The Neumann gap of a polyomino of 16 squares

· · · A · ·
· · · B C ·
· D E F G H
· I J K · ·
L M N O P ·

With ∂ψ/∂n = 0 on the boundary of these 16 unit squares, the continuum −∇² has λ₁ = 0. Bound λ₂. Refine the bounds with high-order elements.

Bounds are rounded outwards (lower ones down, upper ones up). Widths come from the printed bounds.

Let m be the mean of ψ on a square. Over adjacent pairs, Σ(m − m′)² ≤ ∫|∇ψ|², and the variance within the squares is at most ∫|∇ψ|²/π². Adding the variances between and within them gives 1/λ₂ ≤ 1/a + 1/π², where a is the gap of the squares' graph Laplacian.

Dropping CG, DI, EJ, MN and NO leaves a tree. Join every pair of squares by its path. By Cauchy–Schwarz, 16/a is at most the largest total length of the paths through one link.

link | smaller side | sizes | each side's summed distances to it | total length
FK | ABCDEFGH | 8, 8 | 11, 15 | 8×8 + 8×11 + 8×15 = 272
JK | IJLMN | 5, 11 | 7, 22 | 5×11 + 11×7 + 5×22 = 242
IJ | ILM | 3, 13 | 3, 34 | 3×13 + 13×3 + 3×34 = 180
BF | ABC | 3, 13 | 2, 29 | 3×13 + 13×2 + 3×29 = 152
IM | LM | 2, 14 | 1, 47 | 2×14 + 14×1 + 2×47 = 136
EF | DE | 2, 14 | 1, 31 | 2×14 + 14×1 + 2×31 = 104
FG | GH | 2, 14 | 1, 31 | 2×14 + 14×1 + 2×31 = 104
KO | OP | 2, 14 | 1, 31 | 2×14 + 14×1 + 2×31 = 104
LM | L | 1, 15 | 0, 61 | 15 + 61 = 76
DE | D | 1, 15 | 0, 45 | 15 + 45 = 60
GH | H | 1, 15 | 0, 45 | 15 + 45 = 60
OP | P | 1, 15 | 0, 45 | 15 + 45 = 60
AB | A | 1, 15 | 0, 43 | 15 + 43 = 58
BC | C | 1, 15 | 0, 43 | 15 + 43 = 58
JN | N | 1, 15 | 0, 39 | 15 + 39 = 54

So a ≥ 1/17 and λ₂ ≥ 0.0584. The full Laplacian has the diagonal (1, 3, 2, 2, 3, 4, 3, 1, 3, 4, 3, 1, 3, 3, 3, 1). With 0.206 taken off it, the pivots are 0.794, 1.53, 1.14, 1.79, 2.24, 2.32, 0.857, −0.373, 2.14, 2.85, 3.36, 0.794, 0.962, 0.949, 1.28, 0.015. Only H's is negative, so a > 0.206 and λ₂ ≥ 0.201. From above, try a bilinear ψ with these corner values:

  ·   ·   ·  24  24   ·   ·
  ·   ·   ·  21  21  20   ·
  ·  −9  −6   8  16  20  24
  · −11  −8  −2   7  21  24
−21 −17 −13  −9  −9 −12   ·
−21 −19 −15 −12 −12 −11   ·

Summed from A to P, ∫|∇ψ|² = (54 + 646 + 76 + 78 + 880 + 976 + 682 + 76 + 256 + 370 + 996 + 64 + 120 + 112 + 54 + 28)/6 = 2734/3, ∫ψ² = (18252 + 10108 + 13372 + 2640 + 568 + 2380 + 9532 + 17860 + 5530 + 2488 + 858 + 13720 + 9276 + 5458 + 3996 + 4366)/36 = 30101/9 and ∫ψ = 1/2. Without its mean, ψ gives λ₂ ≤ 0.273. On triangles of diameter h, Crouzeix–Raviart elements with Liu's correction, and conforming linear ones, give these lower and upper bounds:

h | edges | lower | upper | width/upper | time
1 | 108 | 0.218 | 0.278 | 22% | 7 ms
1/2 | 408 | 0.236 | 0.259 | 8.9% | 10 ms
1/4 | 1584 | 0.2428 | 0.2516 | 3.5% | 30 ms
1/8 | 6240 | 0.2454 | 0.2489 | 1.4% | 0.2 s (also bounding λ₃ to λ₆)

The finest mesh also proves λ₃ ≥ ρ = 0.568. For a normalized trial state u of energy Λ < ρ and a field σ with div σ = −Λu and σ·n = 0 on the walls, let η² = ∫|σ − ∇u|². Lehmann–Goerisch gives 1/λ₂ ≤ 1/Λ + ρη²/(Λ²(ρ − Λ)).

degree | triangles | η² | lower | upper Λ | width/upper | time
2 | 64 | 0.0066 | 0.240 | 0.252 | 4.8% | 20 ms
3 | 208, graded | 8.7×10⁻⁵ | 0.24707 | 0.24723 | 0.065% | 40 ms
4 | 352, graded | 2.35×10⁻⁶ | 0.2471616 | 0.24716585 | 0.0017% | 90 ms